Three-spin clusters in a Heisenberg magnet on an open ladder of four rungs

Site i has spin sᵢ and spin vector Sᵢ (ħ = 1). Enclose the lowest eigenvalue E₀ of
  (a) H = 2S₁·S₂ + S₁·S₃ + S₂·S₄ + S₃·S₄ + 2S₃·S₅ + 2S₄·S₆ + S₅·S₆ + S₅·S₇ + S₆·S₈ + 2S₇·S₈, with all spins 1/2
  (b) H = 3S₁·S₂ + 3S₁·S₃ + 3S₂·S₄ + 3S₃·S₄ + 4S₃·S₅ + 4S₄·S₆ + 3S₅·S₆ + 3S₅·S₇ + 3S₆·S₈ + 3S₇·S₈, with all spins 1/2

Bounds are rounded outwards (lower ones down, upper ones up). Percentages come from the rounded numbers as printed.

(a) Giving each term its own lowest eigenvalue, E₀ ≥ −21/2. On the doublets of three spins ½, the swaps 2Sᵢ·Sⱼ + ½ act as reflections in mirrors 60° apart. So a cluster with couplings u, v, w has the levels −(u + v + w)/4 ± R/2, with R² = u² + v² + w² − uv − uw − vw, and a quartet at (u + v + w)/4. Split H into these parts:
  (2/3)S₁·S₂ + (1/2)S₁·S₃ has R² = 4/9 + 1/4 − 1/3 = 13/36, minimum −7/24 − √13/12
  (4/3)S₁·S₂ + S₂·S₄ has R² = 16/9 + 1 − 4/3 = 13/9, minimum −7/12 − √13/6
  (1/2)S₁·S₃ + (2/3)S₃·S₅ has R² = 1/4 + 4/9 − 1/3 = 13/36, minimum −7/24 − √13/12
  S₃·S₄ + (4/3)S₃·S₅ has R² = 1 + 16/9 − 4/3 = 13/9, minimum −7/12 − √13/6
  (4/3)S₄·S₆ + S₅·S₆ has R² = 13/9, minimum −7/12 − √13/6
  (2/3)S₄·S₆ + (1/2)S₆·S₈ has R² = 13/36, minimum −7/24 − √13/12
  S₅·S₇ + (4/3)S₇·S₈ has R² = 13/9, minimum −7/12 − √13/6
  (1/2)S₆·S₈ + (2/3)S₇·S₈ has R² = 13/36, minimum −7/24 − √13/12
The shared terms add up: 2/3 + 4/3 = 2 for S₁·S₂, S₃·S₅; 1/2 + 1/2 = 1 for S₁·S₃, S₆·S₈; 4/3 + 2/3 = 2 for S₄·S₆, S₇·S₈. So E₀ ≥ −7/2 − √13 ≥ −7.1056.

For an upper bound, take a + 4b + c − d, where a = (1,2)(3,4)(5,7)(6,8), b = (1,2)(3,5)(4,6)(7,8), c = (1,3)(2,4)(5,6)(7,8), d = (1,2)(3,8)(4,7)(5,6) are products of singlets (↑↓ − ↓↑)/√2. Between two of them, Sᵢ·Sⱼ is −3/4 or 3/4 times the overlap if their bonds link i to j in an odd or even number of steps, and otherwise 0. So
  ⟨a|H|a⟩ = (3/4)(−2 − 1 − 1 − 1) = −15/4
  ⟨a|b⟩ = 1/4, ⟨a|H|b⟩ = (3/16)(−2 − 1 − 2 − 2 − 1 − 1 − 1 − 2) = −9/4
  ⟨a|c⟩ = 1/4, ⟨a|H|c⟩ = (3/16)(−2 − 1 − 1 − 1 − 1 − 1 − 1 − 2) = −15/8
  ⟨a|d⟩ = −1/4, ⟨a|H|d⟩ = (−3/16)(−2 − 1 − 2 − 2 − 1 − 1 − 1 − 2) = 9/4
  ⟨b|H|b⟩ = (3/4)(−2 − 2 − 2 − 2) = −6
  ⟨b|c⟩ = 1/4, ⟨b|H|c⟩ = (3/16)(−2 − 1 − 1 − 1 − 2 − 2 − 1 − 2) = −9/4
  ⟨b|d⟩ = −1/4, ⟨b|H|d⟩ = (−3/16)(−2 − 1 − 2 − 2 − 1 − 1 − 1 − 2) = 9/4
  ⟨c|H|c⟩ = (3/4)(−1 − 1 − 1 − 2) = −15/4
  ⟨c|d⟩ = −1/4, ⟨c|H|d⟩ = (−3/16)(−2 − 1 − 1 − 1 − 1 − 2) = 3/2
  ⟨d|H|d⟩ = (3/4)(−2 − 1) = −9/4
and ⟨H⟩ = [−15/4 + 8·(−9/4) + 2·(−15/8) − 2·(9/4) + 16·(−6) + 8·(−9/4) − 8·(9/4) − 15/4 − 2·(3/2) − 9/4]/[1 + 8·(1/4) + 2·(1/4) − 2·(−1/4) + 16 + 8·(1/4) − 8·(−1/4) + 1 − 2·(−1/4) + 1] = −342/53 ≤ −6.4528.

Hence −7.1056 ≤ E₀ ≤ −6.4528, a gap of 10% of the trial energy's depth below the spectrum's mean (at 0). Numerically (uncertified) E₀ ≈ −6.5515, so the lower bound has 85% of the slack.

(b) Term by term, E₀ ≥ −24. Split H into these parts:
  3S₁·S₂ + 3S₁·S₃ has R² = 9 + 9 − 9 = 9, minimum −3
  2S₂·S₄ + 2S₃·S₄ has R² = 4 + 4 − 4 = 4, minimum −2
  S₂·S₄ + S₄·S₆ has R² = 1 + 1 − 1 = 1, minimum −1
  S₃·S₄ + S₃·S₅ has R² = 1, minimum −1
  3S₃·S₅ + 3S₅·S₆ has R² = 9, minimum −3
  3S₄·S₆ + 3S₆·S₈ has R² = 9, minimum −3
  3S₅·S₇ + 3S₇·S₈ has R² = 9, minimum −3
Here 2 + 1 = 3 for S₂·S₄, S₃·S₄; 1 + 3 = 4 for S₄·S₆, S₃·S₅. So E₀ ≥ −16.

For an upper bound, take 2a + 3b + 2c − d, where a = (1,2)(3,4)(5,7)(6,8), b = (1,2)(3,5)(4,6)(7,8), c = (1,3)(2,4)(5,6)(7,8), d = (1,2)(3,8)(4,7)(5,6). So
  ⟨a|H|a⟩ = (3/4)(−3 − 3 − 3 − 3) = −9
  ⟨a|b⟩ = 1/4, ⟨a|H|b⟩ = (3/16)(−3 − 3 − 4 − 4 − 3 − 3 − 3 − 3) = −39/8
  ⟨a|c⟩ = 1/4, ⟨a|H|c⟩ = (3/16)(−3 − 3 − 3 − 3 − 3 − 3 − 3 − 3) = −9/2
  ⟨a|d⟩ = −1/4, ⟨a|H|d⟩ = (−3/16)(−3 − 3 − 4 − 4 − 3 − 3 − 3 − 3) = 39/8
  ⟨b|H|b⟩ = (3/4)(−3 − 4 − 4 − 3) = −21/2
  ⟨b|c⟩ = 1/4, ⟨b|H|c⟩ = (3/16)(−3 − 3 − 3 − 3 − 4 − 4 − 3 − 3) = −39/8
  ⟨b|d⟩ = −1/4, ⟨b|H|d⟩ = (−3/16)(−3 − 3 − 4 − 4 − 3 − 3 − 3 − 3) = 39/8
  ⟨c|H|c⟩ = (3/4)(−3 − 3 − 3 − 3) = −9
  ⟨c|d⟩ = −1/4, ⟨c|H|d⟩ = (−3/16)(−3 − 3 − 3 − 3 − 3 − 3) = 27/8
  ⟨d|H|d⟩ = (3/4)(−3 − 3) = −9/2
and ⟨H⟩ = [4·(−9) + 12·(−39/8) + 8·(−9/2) − 4·(39/8) + 9·(−21/2) + 12·(−39/8) − 6·(39/8) + 4·(−9) − 4·(27/8) − 9/2]/[4 + 12·(1/4) + 8·(1/4) − 4·(−1/4) + 9 + 12·(1/4) − 6·(−1/4) + 4 − 4·(−1/4) + 1] = −1545/118 ≤ −13.0932.

Hence −16 ≤ E₀ ≤ −13.0932, a gap of 22% of the trial energy's depth below the spectrum's mean (at 0). Numerically E₀ ≈ −13.6114, so the lower bound has 82% of the slack.